Band minimum with anisotropic spin–orbit coupling, in a hexagonal lattice with plane group p3m1

A spin-½ particle in the infinite plane has H = p² + 0.3 p₁σy − 0.15 p₂σx + V, where p₁ and p₂ are the components of −i∇ along ∇x and across it (on the side of ∇y), and

V = 0.4 C₁ − 0.3 C₂ − 0.2 C₃
C₁ = sin x − sin y − sin(x − y)
C₂ = cos(2x − y) + cos(x − 2y) + cos(x + y)
C₃ = cos 2x + cos 2y + cos(2x − 2y)

The coordinates are the phases bᵢ·r of the cell's reciprocal basis, so ∇² = ∂x² + ∂x∂y + ∂y², with energies in units of ħ²b₁²/2m. Reciprocal vectors G = (h, j) have integer entries, and |G|² = h² + hj + j². Bound its least energy E₁ over all Bloch vectors.

Bounds are rounded outwards (lower ones down, upper ones up), and squared distances are rounded up. Percentages come from the printed numbers.

Term by term V ≥ −(0.4×3 + 0.3×3 + 0.2×3) = −2.7, and subdividing the cell proves V ≥ v = −1.64. First bound E₀, the least energy of p² + V, whose eigenfunction is positive and so fully symmetric.

function | t = p² | mean square
f₁ = 1 | 0 | 1
f₂ = cos x + cos y + cos(x − y) | 1 | 3/2
f₃ = sin x − sin y − sin(x − y) | 1 | 3/2
f₄ = cos(2x − y) + cos(x − 2y) + cos(x + y) | 3 | 3/2
f₅ = cos 2x + cos 2y + cos(2x − 2y) | 4 | 3/2
f₆ = sin 2x − sin 2y − sin(2x − 2y) | 4 | 3/2
f₇ = sin(3x − 2y) − sin(3x − y) + sin(2x − 3y) − sin(2x + y) − sin(x − 3y) + sin(x + 2y) | 7 | 3
f₈ = sin 3x − sin 3y − sin(3x − 3y) | 9 | 3/2

C₁f₁ = f₃
C₂f₁ = f₄
C₃f₁ = f₅
Vf₁ = 0.4 f₃ − 0.3 f₄ − 0.2 f₅
C₁f₃ = (3/2) f₁ − f₂ + f₄ − (1/2) f₅
C₂f₃ = f₃ − f₆ − (1/2) f₇
C₃f₃ = −(1/2) f₃ + (1/2) f₇ + (1/2) f₈
Vf₃ = 0.6 f₁ − 0.4 f₂ − 0.2 f₃ + 0.4 f₄ − 0.2 f₅ + 0.3 f₆ + 0.05 f₇ − 0.1 f₈

Orthogonal to f₁ and f₃, p² + V ≥ t + v ≥ 1 − 1.64 = −0.64. So E = −0.792 is a lower bound if the Schur complement of p² + V − E on f₁ and f₃ is nonnegative. Each other function lowers that by at most the product of its couplings over t + v − E, which leaves [[a, b], [b, c]], with
a = 0.792 − 0.135/2.152 − 0.06/3.152 ≥ 0.7102
c = 2.388 − 0.24/0.152 − 0.24/2.152 − 0.195/3.152 − 0.0075/6.152 − 0.015/8.152 ≥ 0.6326
|b| = |0.6 + 0.18/2.152 − 0.06/3.152| ≤ 0.6647
As a > 0 and ac ≥ b², E₀ ≥ −0.792. From above, f₁ + u f₃ has energy (1.2 u + 1.2 u²)/(1 + 1.5 u²), and u = −0.39 gives E₀ ≤ −0.232. More functions give −0.35809 ≤ E₀ ≤ −0.35808.

Without V the least energy is min [p² − 0.3 |p|] = −0.0225, so E₁ ≥ −1.6625. Multiplying the minimizing spinor plane wave by that eigenfunction gives E₁ ≤ E₀ − 0.0225 ≤ −0.3805. Completing squares, H = (p₁ + 0.15σy)² + (p₂ − 0.075σx)² − 0.028125 + V. A gauge field, even a matrix one, can't bring the kinetic energy below that of the spinor's modulus, so this diamagnetic inequality gives E₁ ≥ E₀ − 0.028125 ≥ −0.3863. Or give a share s of p² to the spin terms and the rest to V, and add the two parts' least energies. These rows include the best of s = 0.1, 0.2, …, 0.9:

s | spin part ≥ | lattice part ≥ | E₁ ≥
0.2 | −0.1125 | −0.4439 | −0.5564
0.4 | −0.0563 | −0.5640 | −0.6203

V's symmetries that keep the two axes, with the spin turned to match, and time reversal leave 1/4 of the zone, a quadrilateral with corners Γ = (0, 0), M = (1/2, 0), K = (1/3, 1/3) and K′ = (−1/3, 2/3). Keep 146 spinor waves, and use H ≥ p² − 0.3 |p| − 1.64 on the rest, with |p| ≥ |G| − max |k|, in a Schur complement at energy 0.4, to get a lower matrix. Cut the domain into cells, and let μ be the lower matrix's least eigenvalue at k, which is at most the lowest band there. For any point c, μ − |k − c|² is concave in k, so its least value at the corners bounds the whole cell. With rounded entries, eight triangles give E₁ ≥ −0.4189:

corners | μ there | c | squared distance to c | least difference
(−1/6, 1/3), (−1/12, 5/12), K′ | −0.3607, −0.3491, −0.3359 | (−0.23, 0.45) | 0.0103, 0.0178, 0.0353 | −0.3712
(−1/6, 1/3), (1/6, 1/6), (−1/12, 5/12) | −0.3607, −0.3726, −0.3491 | (0.02, 0.24) | 0.0262, 0.0162, 0.0237 | −0.3888
Γ, (1/6, 1/6), (−1/6, 1/3) | −0.3744, −0.3726, −0.3607 | (0.02, 0.14) | 0.0228, 0.0262, 0.0362 | −0.3988
Γ, (1/4, 0), (1/6, 1/6) | −0.3744, −0.3796, −0.3726 | (0.11, 0.06) | 0.0223, 0.0148, 0.0207 | −0.3967
(1/6, 1/6), (0, 1/2), K′ | −0.3726, −0.3354, −0.3359 | (−0.05, 0.38) | 0.0463, 0.0229, 0.0813 | −0.4189
(1/6, 1/6), K, (0, 1/2) | −0.3726, −0.3359, −0.3354 | (0.17, 0.26) | 0.0091, 0.0441, 0.0457 | −0.3817
(1/6, 1/6), M, K | −0.3726, −0.3444, −0.3359 | (0.28, 0.15) | 0.0113, 0.0379, 0.0463 | −0.3839
(1/4, 0), M, (1/6, 1/6) | −0.3796, −0.3444, −0.3726 | (0.28, 0.06) | 0.0063, 0.0388, 0.0122 | −0.3859

Ritz's value at about (0.150, 0), found by the bisection below, gives E₁ ≤ −0.383687. The slack is the distance to the best upper bound, as a share of E₀ − E₁ ≈ 0.0256. Now bisect the worst cell repeatedly, each half keeping its parent's bound if that is better. Here the corner values and distances aren't rounded.

method | E₁ ≥ | slack | time
diamagnetic | −0.3863 | 10% | –
sharing, s = 0.2 | −0.5564 | 675% | –
two triangles | −0.4613 | 303% | 25 ms
eight triangles | −0.4181 | 134% | 0.2 s
30 triangles | −0.38409 | 1.6% | 1.1 s
120 triangles | −0.383688 | 0.0039% | 4.7 s

So −0.383688 ≤ E₁ ≤ −0.383687. At Γ the band is at least −0.3744, so the minimum isn't there. The spin terms gain between 1.13 and 1.14 times what they do without V. At other couplings:

spin–orbit terms times | E₀ − E₁ | without V | a near-best k
0.5 | [0.0064, 0.0065] | 0.0056 | (0.07, 0)
1 | [0.0255, 0.0257] | 0.0225 | (0.15, 0)
1.5 | [0.0574, 0.0575] | 0.0506 | (0.23, 0)